Consistent marginals for the spin-1 Heisenberg bond-alternating chain with single-ion anisotropy and a staggered field along z

Each cell n ∈ ℤ has spins aₙ and bₙ of length 1 (ħ = 1), and

H = Σₙ [aₙ·bₙ + 0.5 bₙ·aₙ₊₁ + (aᶻₙ)² + (bᶻₙ)² + 0.1 aᶻₙ − 0.1 bᶻₙ].

Bound the ground-state energy per cell, e, by requiring a cluster's density matrix to look translation invariant.

Gaps and percentages come from the printed, rounded numbers, unless stated otherwise.

On the consecutive sites a₁, b₁, a₂, b₂ (written a₁…b₂), sharing each term equally among its copies gives

K = (1/2) [a₁·b₁ + a₂·b₂ + b₁·a₂ + (aᶻ₁)² + (aᶻ₂)² + (bᶻ₁)² + (bᶻ₂)²] + (1/20) (aᶻ₁ + aᶻ₂) − (1/20) (bᶻ₁ + bᶻ₂),

whose translates add up to H. The lowest sectors of K begin at −1.32742 for total Sᶻ = 0 (19 states), −1.038 for ±1 (16) and −0.187 for ±2 (10). So e ≥ −1.3275 (bounds are verified and rounded outwards). Averaged over translations, the true state has the same reduced density matrix (marginal) on a₁b₁ and a₂b₂, and minimizing ⟨K⟩ under that condition raises the bound to −1.2906. To see what matters, each row below requires one more operator to have the same mean on all its copies in the cluster. Each was picked for its gain and simplicity, from up to 13 tried at that step.

operator | copies' means in the previous optimal density matrix | e ≥ | part of the full gain so far | lost if only this row is dropped (from unrounded values)
(aᶻₙ)² | 0.31, 0.41 | −1.3192 | 22% | 76%
(bᶻₙ)² | 0.43, 0.29 | −1.2931 | 93% | 76%
aᶻₙ | −0.127, −0.081 | −1.2922 | 96% | 4%
bᶻₙ | 0.066, 0.126 | −1.2906 | 100% | 4%

The multipliers of these conditions add terms that cancel between translates. Rounded, they give the certificate

K′ = 0.5 a₁·b₁ + 0.5 a₂·b₂ + 0.5 b₁·a₂ + 0.1 (aᶻ₁)² + 0.9 (aᶻ₂)² + 0.9 (bᶻ₁)² + 0.1 (bᶻ₂)² + 0.1 aᶻ₂ − 0.1 bᶻ₁.

The lowest sectors of K′ begin at −1.29061 for total Sᶻ = 0, −1.091 for ±1 and −0.535 for ±2. So e ≥ −1.2907. The last row's −1.2906 uses the multipliers before rounding, in a separate certificate.

Matrix-product states of bond dimension χ give e ≤ −1.060 (χ = 2), −1.184 (χ = 4), −1.187 (χ = 8) and −1.188 (χ = 16 to 32). The best product state found has −0.673, so the correlation energy is about 0.515. The table's three lower bounds impose no condition, equal means for the terms of H, and equal marginals. The gap from the third to −1.188 is given relative to the correlation energy.

best cluster tried of each length | states | no condition | terms of H | marginals | gap | time
a₁b₁a₂ | 27 | −1.456 | −1.374 | −1.374 | 36% | 0.07 s
a₁…b₂ | 81 | −1.3275 | −1.2906 | −1.2906 | 20% | 0.1 s
a₁…a₃ | 243 | −1.345 | −1.234 | −1.230 | 8.2% | 0.3 s
a₁…b₃ | 729 | −1.267 | −1.224 | −1.224 | 7.0% | 1 s

Hence −1.224 ≤ e ≤ −1.188. The lower bound comes from the marginals on a₁…b₃, by a separate certificate that is not printed. On a₁…b₃, operators outside H add nothing to the digits of −1.224.

uncertified mean | optimum on 4 spins | on 6 | trial state
aₙ·bₙ | −1.544 | −1.523 | −1.532
bₙ·aₙ₊₁ | −1.015 | −0.883 | −0.743
(aᶻₙ)² | 0.389 | 0.379 | 0.366
(bᶻₙ)² | 0.389 | 0.379 | 0.366
aᶻₙ | −0.081 | −0.081 | −0.083
bᶻₙ | 0.081 | 0.081 | 0.083

The optimum has entropy under 0.01 bits on a₁…b₂ but 1.01 on a₁b₁, a drop that no translation-invariant state can have. On a₁…b₃ the drop is 1.0 bits.

With coefficient g on O = −aᶻₙ + bᶻₙ, equal marginals within a₁…b₃ and freshly optimized trial states with χ ≤ 16 give:

g | e ≥ | e ≤ | product state | gap | ⟨O⟩ at the optimum | in the trial state
−0.05 | −1.218 | −1.182 | −0.668 | 7.0% | 0.081 | 0.083
−0.1 | −1.224 | −1.188 | −0.673 | 7.0% | 0.162 | 0.167
−0.15 | −1.234 | −1.198 | −0.682 | 7.0% | 0.245 | 0.253
−0.2 | −1.248 | −1.213 | −0.694 | 6.7% | 0.330 | 0.342
−0.3 | −1.290 | −1.257 | −0.728 | 6.2% | 0.507 | 0.532